Ranking 4 shapes of H₇⁶⁺

Shape I: Sites 1–7 are fixed at (0,0,1), (1,0,0), (1,0,2), (1,1,1), (2,0,1), (2,2,1) and (3,1,1), in units of 2.2/√2.
Shape II: Sites 1–7 are fixed at (0,0,0), (0,1,1), (1,0,1), (1,1,0), (1,1,2), (1,2,1) and (2,1,1), in units of 2.2/√2.
Shape III: Sites 1–7 are fixed at (0,1,2), (1,0,0), (1,1,1), (2,0,1), (2,1,2), (2,2,1) and (3,1,1), in units of 2.2/√2.
Shape IV: Sites 1–7 are fixed at (0,2,1), (1,2,0), (2,0,1), (2,1,0), (2,2,1), (2,3,2) and (3,2,2), in units of 2.2/√2.
Each site holds a proton. An electron in ℝ³ has H = −½Δ − Σ Zᵢ/rᵢ in atomic units, Zᵢ being the 7 charges and rᵢ its distances to them. How do I, II, III and IV rank by the ground energy E, and by E + U with the nuclear repulsion U?

Bounds are rounded outwards (lower ones down, upper ones up). Differences and the percentage come from the printed bounds.

First, each one's point group, its repulsion, and the upper bound from an atomic orbital exp(−Zᵢrᵢ) on the best site:
I (Cs): U = 11/2.2 + 4/√9.68 + 4/√14.52 + 1/4.4 + 1/√24.2 is in [7.765928, 7.765929]. Site 4 feels the potential 5/2.2 + 1/3.11 ≈ 2.59, and gives E ≤ −3.00.
II (C₃v): U = 15/2.2 + 3/√9.68 + 3/√14.52 is in [8.569714, 8.569715]. Site 2 feels the potential 5/2.2 + 1/3.11 ≈ 2.59, and gives E ≤ −3.00.
III (C₁): U = 11/2.2 + 3/√9.68 + 6/√14.52 + 1/√24.2 is in [7.742107, 7.742108]. Site 3 feels the potential 5/2.2 + 1/3.11 ≈ 2.59, and gives E ≤ −3.00.
IV (Cs): U = 8/2.2 + 2/√9.68 + 6/√14.52 + 3/4.4 + 2/√24.2 is in [6.942155, 6.942156]. Site 5 feels the potential 4/2.2 + 2/3.11 ≈ 2.46, and gives E ≤ −2.88.

By Lieb's monotonicity theorem, E can't fall if none of the 21 distances shrinks.
E(II) ≤ E(III): sending II's sites 1–7 to III's 1, 3, 4, 5, 2, 6, 7 stretches R₁₃ from 2.2 to 3.81, R₁₄ from 2.2 to 3.11, R₁₇ from 3.81 to 4.92, R₄₅ from 3.11 to 3.81, R₅₆ from 2.2 to 3.81 and R₅₇ from 2.2 to 3.81.
E(II) ≤ E(IV): sending II's sites 1–7 to IV's 1, 2, 4, 5, 3, 6, 7 stretches R₁₃ from 2.2 to 3.81, R₁₄ from 2.2 to 3.11, R₁₅ from 3.81 to 4.4, R₁₇ from 3.81 to 4.92, R₂₅ from 2.2 to 3.81, R₂₆ from 2.2 to 3.81 and 5 more.

Write E = −k²/2. Relative to −½Δ + k²/2, each k/rᵢ has the eigenvalue 1/n on the nth shell of Sturmians (hydrogen orbitals with exponent k) about its site. Raising these to 1/(N+1) past shell N can only strengthen the attraction, and dropping them only weaken it, so finite matrices enclose E (Birman–Schwinger). The table has these enclosures, and how many of the 6 pairs they order.
N | I | II | III | IV | by E | by E+U | time
2 | [−4.60, −1.88] | [−4.63, −2.09] | [−4.60, −1.89] | [−4.57, −1.64] | 0 | 0 | 0.1 s
4 | [−3.38, −2.96] | [−3.59, −3.31] | [−3.39, −2.97] | [−3.14, −2.59] | 1 | 4 | 0.1 s
6 | [−3.304, −3.252] | [−3.546, −3.509] | [−3.317, −3.263] | [−3.035, −2.963] | 5 | 5 | 0.4 s
8 | [−3.294, −3.274] | [−3.538, −3.522] | [−3.306, −3.286] | [−3.021, −2.995] | 5 | 6 | 2.2 s

N = 8 leaves open I/III in E. The ground state is invariant under its point group, and the same shells give a floor ρ under the second invariant level. So an invariant Gaussian trial function with variance σ² has Temple's E ≥ ⟨H⟩ − σ²/(ρ − ⟨H⟩).
I: 523 functions (38 s) give E ≤ ⟨H⟩ ≤ −3.2864603 and σ² ≤ 3.41×10⁻⁵; with ρ = −2.75, E(I) ≥ −3.2864603 − 3.41×10⁻⁵/0.5364603 ≥ −3.286524.
III: 791 functions (49 s) give E ≤ ⟨H⟩ ≤ −3.2990840 and σ² ≤ 3.14×10⁻⁵; with ρ = −2.78, E(III) ≥ −3.2990840 − 3.14×10⁻⁵/0.519084 ≥ −3.299145.

With the best bounds above, the differences in E are III − II in [0.222, 0.239], I − III in [0.01256, 0.01269] and IV − I in [0.265, 0.292]. So II < III < I < IV. The widest enclosure is 5.2% of the least difference between II and IV, 0.501. Despite a smaller U, III binds the electron better than I. The differences in E + U are III − IV in [0.495, 0.522], I − III in [0.03638, 0.03651] and II − I in [0.552, 0.569]. So IV < III < I < II.